Rydberg blockade on a king's graph with vacancies (11 atoms), at detuning Δ = 1

11 atoms sit on a square grid of spacing 1 (dots are empty):
  1  2  3  .
  4  .  .  5
  6  .  7  8
  9  . 10 11
A radius of 1.6 blockades 15 pairs: 1–2, 1–4, 2–3, 2–4, 3–5, 4–6, 5–7, 5–8, 6–9, 7–8, 7–10, 7–11, 8–10, 8–11, 10–11. No such pair may be doubly excited. In units of half the Rabi frequency, H = −Σ σˣᵢ − Δk on the allowed configurations, where k counts excited atoms and Δ = 1. Bound the lowest energy E₀.

Bounds, including those on Hψ/ψ, ⟨k⟩ and the cliques' levels, are rounded outwards (lower ones down, upper ones up). Widths come from the printed bounds.

Keeping the blockade only inside the cliques {1,2,4}, {3,5}, {6,9}, {7,8,10,11} enlarges the space, which can only lower the energy. Each clique is then a superatom whose drive grows as √size, with lowest level −(1 + √(1 + 4×4))/2 > −2.562, −(1 + √(1 + 4×3))/2 > −2.303 and −(1 + √(1 + 4×2))/2 = −2, so E₀ ≥ −2.562 − 2.303 − 2×2 = −8.865.

Off-diagonal elements are ≤ 0, so E₀ ≥ min Hψ/ψ for any ψ > 0 (Barta). The N(k) configurations with k excitations leave at most F(k) atoms free to be excited. Take ψ = 0.85ᵏ. Then Hψ/ψ (last column) is lowest for an excited set that leaves the most free:
k | N | such a set | its free atoms | F | −k/0.85 − k − 0.85F ≥
0 | 1 | {} | {1…11} | 11 | −9.35
1 | 11 | {9} | {1…5,7,8,10,11} | 9 | −9.83
2 | 40 | {1,3} | {6…11} | 6 | −9.46
3 | 54 | {1,3,6} | {7,8,10,11} | 4 | −9.93
4 | 22 | {1,3,6,7} | {} | 0 | −8.71
So this ψ gives E₀ ≥ −9.93. From above, ψ = 0.85ᵏ weights the rows by N×0.7225ᵏ ≈ 1, 7.95, 20.9, 20.4, 5.99. The unrounded weights give ⟨k⟩ ≥ 2.398, so E₀ ≤ −(1 + 2/0.85)⟨k⟩ ≤ −8.04.

Now let ψ be any function of k. Barta gives E₀ ≥ −9.49 if every ratio r(k) = ψ(k+1)/ψ(k) has F(k)r(k) ≤ 9.49 − k − k/r(k−1). Rounding each down:
  r(0) = 9.49/11 → 0.86272
  r(1) = (9.49 − 1 − 1/0.86272)/9 → 0.81454
  r(2) = (9.49 − 2 − 2/0.81454)/6 → 0.8391
  r(3) = (9.49 − 3 − 3/0.8391)/4 → 0.72868
and finally 9.49 − 4 − 4/0.72868 ≈ 0.00062 ≥ 0. This is a tridiagonal eigenproblem with squared off-diagonals (k+1)F(k) = 11, 18, 18, 16. Rayleigh's upper bound replaces F(k) by its mean (k+1)N(k+1)/N(k), giving 11, 2²×40/11 ≈ 14.5, 3²×54/40 ≈ 12.2, 4²×22/54 ≈ 6.52.

Or each excited atom brings its own factor:
atoms | neighbours | factor | true occupation ≈
9 | 9: {6} | 1 | 0.47
1 | 1: {2,4} | 0.77 | 0.39
3 | 3: {2,5} | 1.01 | 0.40
6 | 6: {4,9} | 1 | 0.19
2 | 2: {1,3,4} | 0.77 | 0.08
4 | 4: {1,2,6} | 0.77 | 0.16
5 | 5: {3,7,8} | 0.97 | 0.23
10, 11 | 10: {7,8,11} | 0.65 | 0.22
7, 8 | 7: {5,8,10,11} | 0.64 | 0.09
Of the 128 configurations, none is worse than the first of these three:
  {5,10} excited, {1,2,4,6,9} free: −2 − 1/0.97 − 1/0.65 − 3×0.77 − 2×1 ≥ −8.880
  {5,9,10} excited, {1,2,4} free: −3 − 1/0.97 − 1/1 − 1/0.65 − 3×0.77 ≥ −8.880
  none excited, all free: −3×0.77 − 1.01 − 0.97 − 2×1 − 2×0.64 − 2×0.65 ≥ −8.870
So E₀ ≥ −8.880, against −9.93 with one factor.

Barta's and Rayleigh's bounds, each optimized separately, with parameters counted after symmetry and widths relative to the 4.2947 that driving provably gains below −4:
  ψ(k), from the two tridiagonal eigenvalues (4 parameters): [−9.4899, −8.0637], 33%
  a factor per excited atom (9 parameters): [−8.8639, −8.2563], 14%
  × a function of k (12 parameters): [−8.8219, −8.2599], 13%
  × a factor per free atom (18 parameters): [−8.4015, −8.2922], 2.5%
  × pair factors at distance 2 in the blockade graph (20 parameters): [−8.3957, −8.2923], 2.4%
  eigenvector (all 128 configurations): [−8.2948, −8.2947]

Elsewhere ψ(k) gives [−2.46, −2.30] at Δ = −4, [−7.05, −5.98] at Δ = 0, [−12.41, −10.79] at Δ = 2 and [−80.79, −80.32] at Δ = 20. For large Δ the ends approach −4Δ − 16/Δ and −4Δ − 6.52/Δ.